20 spin-polarized electrons on Haldane's sphere at 2l = 57 with V₁, V₃ and V₅ repulsion

N = 20 spin-polarized electrons share the 58 orbitals of one Landau level on a sphere, a finite shell with l = 57/2. That is the value 2l = 3 N − 3 of Laughlin's ν = 1/3 state. With n_m the number of pairs of angular momentum 2l − m (m odd), and Haldane's pseudopotentials V_m as coefficients,
H = n₁ + n₃ + n₅.
Bound the ground-state energy E.

Bounds are rounded outwards (lower ones down, upper ones up), and the certificate's constant down. Gaps come from the printed numbers.

The 29 numbers n_m ≥ 0 sum to 190. Spread evenly over the pair states they give 37.59, the mean energy of all 1.8×10¹⁵ states. The occupations 1100000000000000111111111110000000000000000000011111110000 of the L_z orbitals give E ≤ 25.93. An unrestricted determinant (1 s) gives E ≤ 25.04. Gaps to the best upper bound are given as shares of the 12.55 gained below that mean.

Minimizing ⟨H⟩ over mean n_m, under conditions that every state obeys, bounds E from below. The rank-k density multipole has the square G_k = 20 + 2 Σ R_k(m) n_m ≥ 0, where the 6j symbol in R_k(m) = 58(−1)^m{57/2 57/2 57−m; 57/2 57/2 k} makes it a polynomial in x = (57 − m)(58 − m)/1681.5 − 1: R₁ = x, R₂ = (3363 x² + 2 x − 1121)/2240.
The G_k with k ≤ 3 leave the bound at the trivial 0.
With G₁, …, G₄ alone, the minimum 5.41 has n₁ ≈ 5.42, n₇ ≈ 74.92, n₂₅ ≈ 81.48, n₂₇ ≈ 8.93 and n₅₇ ≈ 19.26, where R₄ ≈ 0.211, −0.319, −0.058, −0.198, 1.000 and G₁ = G₂ = G₃ = G₄ = 0. Dually, with rounded multipliers, every V_m ≥ 0.1040 + 0.3529 R₁ + 0.4830 R₂ + 0.4173 R₃ + 0.1831 R₄, and Σ R_k n_m ≥ −10, so E ≥ 190·0.1040 − 10·1.4363 ≥ 5.39.
With G₁, …, G₅ alone, the minimum 7.68 has n₁ ≈ 7.69, n₇ ≈ 67.06, n₂₁ ≈ 45.93, n₂₃ ≈ 29.87, n₄₁ ≈ 34.32 and n₄₃ ≈ 5.14, where R₅ ≈ −0.031, 0.043, −0.314, −0.348, 0.326, 0.185 and G₁ = G₂ = G₃ = G₄ = G₅ = 0. Dually, again with rounded multipliers, every V_m ≥ 0.1215 + 0.3433 R₁ + 0.4578 R₂ + 0.4132 R₃ + 0.2468 R₄ + 0.0808 R₅, so E ≥ 190·0.1215 − 10·1.5419 ≥ 7.66.
With G₁, …, G₈ alone, the minimum 7.74 has n₁ ≈ 7.74, n₇ ≈ 66.81, n₂₁ ≈ 53.42, n₂₃ ≈ 20.49, n₃₉ ≈ 23.05, n₄₁ ≈ 15.37 and n₅₇ ≈ 3.13, where R₈ ≈ −0.439, 0.004, −0.045, −0.223, 0.008, −0.209, 1.000 and G₁ = G₂ = G₃ = G₄ = G₅ = G₈ = 0.
With G₁, …, G₁₀ alone, the minimum 8.55 has n₁ ≈ 8.56, n₇ ≈ 61.64, n₁₅ ≈ 19.80, n₁₇ ≈ 10.13, n₂₅ ≈ 30.02, n₂₇ ≈ 30.13, n₄₁ ≈ 20.38, n₄₃ ≈ 2.69 and n₅₇ ≈ 6.67, where R₁₀ ≈ −0.425, −0.256, −0.156, −0.248, 0.183, −0.023, 0.183, −0.064, 1.000 and G₁ = G₂ = G₃ = G₄ = G₅ = G₈ = G₉ = G₁₀ = 0.
Each row gives the bound, and the multipole that its minimum violates most, both from unrounded n_m.
conditions | E ≥ | gap | worst multipole | time
G_k, k ≤ 3 | 0.00 | 200% | G₄ = −104 | 4 ms
G_k, k ≤ 4 | 5.41 | 156% | G₂₅ = −76 | 7 ms
G_k, k ≤ 5 | 7.68 | 138% | G₁₆ = −46 | 9 ms
G_k, k ≤ 6 | 7.68 | 138% | G₁₆ = −46 | 10 ms
G_k, k ≤ 8 | 7.74 | 138% | G₉ = −65 | 10 ms
G_k, k ≤ 10 | 8.55 | 131% | G₁₁ = −54 | 20 ms
G_k, k ≤ 12 | 9.21 | 126% | G₂₅ = −18 | 30 ms
G_k, k ≤ 16 | 9.25 | 126% | G₁₈ = −21 | 60 ms
G_k, k ≤ 20 | 9.33 | 125% | G₂₇ = −15 | 0.1 s
G_k, k ≤ 28 | 9.78 | 122% | G₃₂ = −7.9 | 0.5 s
G_k, k ≤ 57 | 9.80 | 121% | all ≥ 0 | 1 s

A rounded certificate for the full linear program subtracts
0.2561 G₁ + 0.2845 G₂ + 0.2133 G₃ + 0.0902 G₄ + 0.0274 G₇ + 0.0898 G₈ + 0.1088 G₉ + 0.0818 G₁₀ + 0.0437 G₁₁ + 0.0042 G₁₆ + 0.0021 G₁₇ + 0.026 G₂₄ + 0.0479 G₂₅ + 0.0497 G₂₆ + 0.0369 G₂₇ + 0.008 G₂₈ + 0.0039 G₃₂
from H, leaving the constant −27.48600 and pair energies ≥ 0.19613. So E ≥ 190·0.19613 − 27.48600 ≥ 9.77. The best trial state's excess of 15.27 over that sits, by unrounded values, in n₅ (31%), G₉ (7%), G₄ (6%), G₁₀ (6%), G₃ (6%) and G₈ (6%), with the other 38% in smaller terms. The unrounded certificate, which isn't printed, proves the stronger 9.80.

For cubic O, O†O + OO† has no three-body part, so it constrains the n_m too. Its positivity for O = a†a†a† (T1: 81 blocks up to 10×10, 0.7 s) gives 9.81 (gap 121%). Adding O = a†a†a (T2: 85 blocks up to 29×29, 2 s) gives 17.40 (gap 61%). In all, 17.40 ≤ E ≤ 25.04, with the lower bound from the run with T2, whose own certificate isn't printed.

The mean n_m for m ≤ 19 at each optimum, and the structure factor from all the unrounded n_m (uncertified):
m | x | spread evenly | linear program | + T1, T2 | best trial
1 | 0.90 | 12.99 | 9.80 | 12.57 | 11.87
3 | 0.77 | 12.53 | 0 | 4.79 | 4.97
5 | 0.64 | 12.07 | 0 | 0.05 | 8.19
7 | 0.52 | 11.61 | 46.95 | 23.41 | 13.03
9 | 0.40 | 11.15 | 9.00 | 11.91 | 15.34
11 | 0.29 | 10.69 | 12.99 | 18.58 | 15.42
13 | 0.18 | 10.23 | 10.46 | 12.04 | 13.94
15 | 0.07 | 9.77 | 3.27 | 13.33 | 11.81
17 | −0.02 | 9.31 | 0 | 11.18 | 9.19
19 | −0.12 | 8.85 | 0 | 3.64 | 6.94
G_k/20 for k = 1, …, 12, linear program: 0, 0, 0, 0, 0.04, 5.03, 0, 0, 0, 0, 0, 1.43.
+ T1, T2: 0.03, 0.07, 0.16, 0.26, 3.02, 0.64, 0.39, 0.27, 0.26, 0.36, 0.50, 1.15.
Best trial: 0.05, 0.10, 0.20, 0.52, 2.34, 0.65, 0.45, 0.48, 0.51, 0.56, 0.62, 0.67.

Adding ⟨H⟩ ≤ 25.04 and extremizing each quantity proves that every ground state has 2.13 ≤ ⟨n₁⟩ ≤ 17.71, ⟨n₃⟩ ≤ 21.69, 0.84 ≤ ⟨G₅⟩ ≤ 65.16 and G₁ ≤ 25.9. As L(L + 1) = 840.75 G₁, its angular momentum is L ≤ 147, out of a possible 380.